Zero-point isotope shift between ²⁰⁹Bi³²S and ²⁰⁹Bi³⁴S

The ²Π state of ²⁰⁹Bi³²S, not rotating and with electron spin ignored, is modelled in cm⁻¹ on the whole line by

H = −1.55629 d²/dx² + V, V = 28640y² + 1400y³ − 1500y⁴ − 1400y⁵, y = 1 − e⁻ˣ < 1.

Here x = 1.6(r − 2.337) for a bond length r in Å, and the reduced mass 27.7297 u gives the kinetic coefficient K = 1.55629. V was fitted to CCSD(T)/def2-TZVPP energies from 2.11 to 2.61 Å (rms error 2 cm⁻¹ about its unrounded minimum) and made to keep a single well outside that range; the rounded numbers define H.

For ²⁰⁹Bi³⁴S (reduced mass 29.2186 u) V is the same and K = 1.47699. With E(K) the lowest eigenvalue, bound Δ = E(1.55629) − E(1.47699), and the rms spread of r in ²⁰⁹Bi³²S. All claims are about this model, not about experiment.

Bounds, including derived ones and any figure marked "at least", are rounded outwards (lower ones down, upper ones up). Percentages of Δ come from the printed bounds, and ⟨V⟩ is the printed upper bound less the kinetic energy.

Sturm's theorem gives V ≥ 27136y², a Morse curve, so at each K used below

E(K) ≥ √(27136K) − K/4.

This is 205.11 for ²⁰⁹Bi³²S and 199.82 for ²⁰⁹Bi³⁴S. The state exp(−px − be⁻ˣ) has kinetic energy Kp/2. For ²⁰⁹Bi³²S, p = 135.14 and b = 135.6 give 105.15852 and ⟨V⟩ ≈ 105.52992, so E ≤ 210.68844, with energy variance 0.6192. For ²⁰⁹Bi³⁴S, p = 138.74 and b = 139.2 give 102.45880 and ⟨V⟩ ≈ 102.80257, so E ≤ 205.26137, with energy variance 0.5751. From V ≥ 27000y², the next levels are at least 611.4 and 595.7. Temple's inequality subtracts 0.6192/400.71 and 0.5751/390.44, leaving the lower bounds 210.68688 and 205.25988.

Subtracting gives −1 ≤ Δ ≤ 11 with the Morse bound, which does not even fix the sign. But H is linear in K, so E(K) is concave, and the slope Δ/0.0793 lies between those of chords reaching a distance h further out on either side, to fictitious masses. Errors in E are then multiplied by 0.0793/h, while curvature costs more as h grows. With h = 0.7, the Morse formula gives E(2.25629) ≥ 246.87 and E(0.77699) ≥ 145.01, so

(246.87 − 210.68844)/0.7 ≤ Δ/0.0793 ≤ (205.26137 − 145.01)/0.7, or 4.0 ≤ Δ ≤ 6.9.

The table repeats this with three grades of bound on E, each also calculated at the fictitious masses. The last multiplies the trial state by a sextic in y (5 ms per mass), which gives [210.6879486, 210.6879487] and [205.2609001, 205.2609002] for the two real ones.

Δ from | Morse | Temple | Temple, 7 functions
subtraction | [−1, 11] | [5.4255, 5.4286] | [5.4270484, 5.4270486]
h = 0.7 | [4.0, 6.9] | [4.8, 6.4] | [4.8, 6.4]
h = 0.2 | [2.8, 7.8] | [5.19, 5.71] | [5.19, 5.70]
h = 0.06 | [−3, 13] | [5.30, 5.56] | [5.30, 5.56]
h = 0.01 | [−40, 49] | [5.33, 5.52] | [5.34, 5.51]
h = 0.003 | [−143, 150] | [5.31, 5.55] | [5.35, 5.51]

With the Morse bound, chords at h = 0.7 narrow the width from 221% of Δ to 53%. With Temple's, subtraction (0.057% of Δ) beats the best chords (3.5%, at h = 0.01). With 7 functions, subtraction (3.7×10⁻⁶% of Δ) beats the best chords (2.9%, at h = 0.003). The table's best ends give 5.4270484 ≤ Δ ≤ 5.4270486 cm⁻¹. The harmonic rule √28640·(√1.55629 − √1.47699) = 5.44911 is too high by at least 0.022; less the Morse term 0.0793/4 it is 5.42929, too high by at least 0.0022.

The slope dE/dK is ⟨−d²/dx²⟩. Chords to K = 1.55629 ± 0.002, with 11 functions, put it between 67.528 and 67.572, so Heisenberg's inequality gives Var x ≥ 1/(4·67.572). In the other direction, the sum rule Σₙ(Eₙ − E₀)|x₀ₙ|² = 1.55629 gives Var x ≤ 1.55629/(E₁ − E₀). From V ≥ 27100y², E₂ ≥ 1017, and Lehmann's method with 10 functions proves E₁ − E₀ ≥ 419.097. Dividing by the scale 1.6 Å⁻¹, the rms spread of r in ²⁰⁹Bi³²S lies in [3.8016, 3.8087] pm. A grid solution has 3.8054 pm, with 0.34% of the sum rule beyond n = 1 (both uncertified). The harmonic value 3.79441 pm is too low by at least 0.0071 pm.

Gaps and ratios use the printed bounds unless stated. Intermediate decimals and uncertified values are each rounded from full precision, but the Morse term is subtracted from the harmonic rule as printed.